Ground-space overlaps and the gap of a 4-state chain with a matrix-product ground state

On an infinite chain with the states |0⟩, |1⟩, |2⟩, |3⟩, Ω has amplitudes ⋯A(s₁)A(s₂)⋯, where
A(0) = [[1,2], [−1,1]]
A(1) = [[3,0], [0,2]]
A(2) = [[2,3], [1,−1]]
A(3) = [[1,2], [0,2]]
In H = Σhᵢ, each h projects 2 adjacent sites on the kernel of their density matrix in Ω. Bound the bulk gap Δ.

All bounds are rounded outwards (lower ones down, upper ones up). Percentages come from the printed bounds.

The entries of A(s₁)A(s₂) give the 2-site states that occur in Ω:
(1,1): −|00⟩ + 3|01⟩ + 4|02⟩ + |03⟩ + 3|10⟩ + 9|11⟩ + 6|12⟩ + 3|13⟩ − |20⟩ + 6|21⟩ + 7|22⟩ + 2|23⟩ − |30⟩ + 3|31⟩ + 4|32⟩ + |33⟩
(1,2): 4|00⟩ + 4|01⟩ + |02⟩ + 6|03⟩ + 6|10⟩ + 9|12⟩ + 6|13⟩ + 7|20⟩ + 6|21⟩ + 3|22⟩ + 10|23⟩ + 4|30⟩ + 4|31⟩ + |32⟩ + 6|33⟩
(2,1): −2|00⟩ − 3|01⟩ − |02⟩ − |03⟩ − 2|10⟩ + 2|12⟩ + 2|20⟩ + 3|21⟩ + |22⟩ + |23⟩ − 2|30⟩ + 2|32⟩
(2,2): −|00⟩ + 2|01⟩ − 4|02⟩ + 2|10⟩ + 4|11⟩ − 2|12⟩ + 4|13⟩ + |20⟩ − 2|21⟩ + 4|22⟩ + 2|30⟩ + 4|31⟩ − 2|32⟩ + 4|33⟩
They span 4 of 16 dimensions. Products of length 1 span all 2×2 matrices and 2 sites have exactly 4 zero-energy states. So on any longer stretch those differ only by their end indices, and Ω is the infinite chain's only one.

Lower bounds. Let εₘ be the least nonzero level of m consecutive terms with open ends. Terms more than 1 apart commute, so their products are ≥ 0, and ‖h‖ ≤ 1. Squaring the block and adding its translates, as Knabe did, then gives Δ ≥ (mεₘ − 1)/(m − 1), which no length below makes positive. A semidefinite program also finds a γ for which H² − γH splits into positive m-term pieces and positive distant products, so Δ ≥ γ.
m | largest matrix | εₘ ≥ | unknowns in the program | γ | seconds
2 | 64 | 0.3028 | 78 | fails (≈ −0.0019) | 0.06
3 | 256 | 0.1776 | 1830 | 0.102 | 6
4 | 1024 | 0.1418 | – | not run | 2

The transfer map E(X) = ΣA(s)XA(s)ᵀ is [[15,10,10,17], [1,7,1,3], [1,1,7,3], [2,−2,−2,10]] on X₁₁,X₁₂,X₂₁,X₂₂. From (x − 6)(x − 20)(x² − 13x + 48) = 0 its top eigenvalue is λ = 20, with left eigenvector L = [[2,1], [1,4]] and right R = [[33,4], [4,5]]. The next in modulus is 6.928e^(±0.11πi), so the correlation length is 0.943.

Inner products of n-site ground states are entries of Eⁿ:
E²: [[279,196,196,485], [29,54,18,71], [29,18,54,71], [46,−16,−16,122]]
E³: [[5547,3388,3388,10769], [649,544,328,1419], [649,328,544,1419], [902,88,88,1906]]
They fix δ = ‖G_XY G_YZ − G_XYZ‖, where G projects on the zero-energy states of adjacent stretches X, Y, Z. Following Fannes, Nachtergaele and Werner, cover the chain by blocks XY of m terms, s = |X| = |Z| sites apart. Each is at least εₘ(1 − G), and those projectors add up to an operator with gap at least 1 − 2δ. Averaging over the s placements gives Δ ≥ (s/m)εₘ(1 − 2δ):
2+1+2 sites: δ ≤ 0.737, no bound
2+2+2 sites: δ ≤ 0.431, Δ ≥ (2/3)·0.1776·0.138 ≥ 0.0163
3+2+3 sites: δ ≤ 0.387, Δ ≥ (3/4)·0.1418·0.226 ≥ 0.0240
Nachtergaele's martingale method instead sorts an excitation by the leftmost site Z at which it leaves the ground space. If YZ has n sites and m terms, X is infinite and δ√n < 1, then Δ ≥ εₘ(1 − δ√n)²/m:
∞+2+1 sites: δ ≤ 0.369, δ√3 ≤ 0.64, Δ ≥ 0.3028·0.36²/2 ≥ 0.0196
∞+3+1 sites: δ ≤ 0.179, δ√4 ≤ 0.358, Δ ≥ 0.1776·0.642²/3 ≥ 0.0244
∞+4+1 sites: δ ≤ 0.0726, δ√5 ≤ 0.163, Δ ≥ 0.1418·0.837²/4 ≥ 0.0248

One site has density matrix [[204,195,100,147], [195,722,593,378], [100,593,680,313], [147,378,313,274]]/1880. A single mode Σₓe^(ikx)(Oₓ − ⟨O⟩)Ω is orthogonal to Ω, so Δ is at most its energy f/S, where f and S are the Fourier sums over all x of ⟨O₀†HOₓ⟩ and of the connected Cₓ = ⟨O₀†Oₓ⟩. Cₓ and S come from unrounded values. The 9 best distinct bounds from the |s⟩⟨t|, with k the best multiple of π/2 or π/3 for each O:
O | ⟨O⟩ | C₀, C₁, C₂ | f | k | S | Δ ≤
|0⟩⟨0| | 51/470 | 0.0967, 0.00977, 0.00534 | 0.130 − 0.0196 cos k | 0 | 0.134 | 0.824
|0⟩⟨1| | 39/376 | 0.373, 0.0247, 0.00887 | 0.421 − 0.0458 cos k | 0 | 0.451 | 0.832
|0⟩⟨2| | 5/94 | 0.359, −0.0106, −0.00321 | 0.3911 − 0.1074 cos k | 0 | 0.3304 | 0.859
|0⟩⟨3| | 0.0782 | 0.140, 0.00349, 0.00196 | 0.184 − 0.0248 cos k | 0 | 0.154 | 1.04
|1⟩⟨0| | 39/376 | 0.0978, 0.0247, 0.00887 | 0.1244 + 0.009546 cos k | 0 | 0.1753 | 0.765
|1⟩⟨2| | 0.315 | 0.262, 0.0401, 0.0227 | 0.3906 − 0.01558 cos k | 0 | 0.4183 | 0.897
|2⟩⟨0| | 5/94 | 0.106, −0.0106, −0.00321 | 0.124 − 0.0454 cos k | π/3 | 0.0998 | 1.02
|2⟩⟨1| | 0.315 | 0.285, 0.0401, 0.0227 | 0.413 + 0.00143 cos k | 0 | 0.441 | 0.940
|2⟩⟨3| | 0.166 | 0.118, 0.0103, 0.00358 | 0.163 − 0.0122 cos k | 0 | 0.148 | 1.02
Optimizing a plane wave of one tensor that replaces the A's on 1, 2, 3, 4 sites (12, 48, 192, 768 parameters, 5 s) gives Δ ≤ 0.132, 0.131, 0.131, 0.131 at k = 0.

So 0.102 ≤ Δ ≤ 0.131, a width of 22% of the upper bound. Overlapping blocks reach 18% of the upper bound, and the martingale method 19%.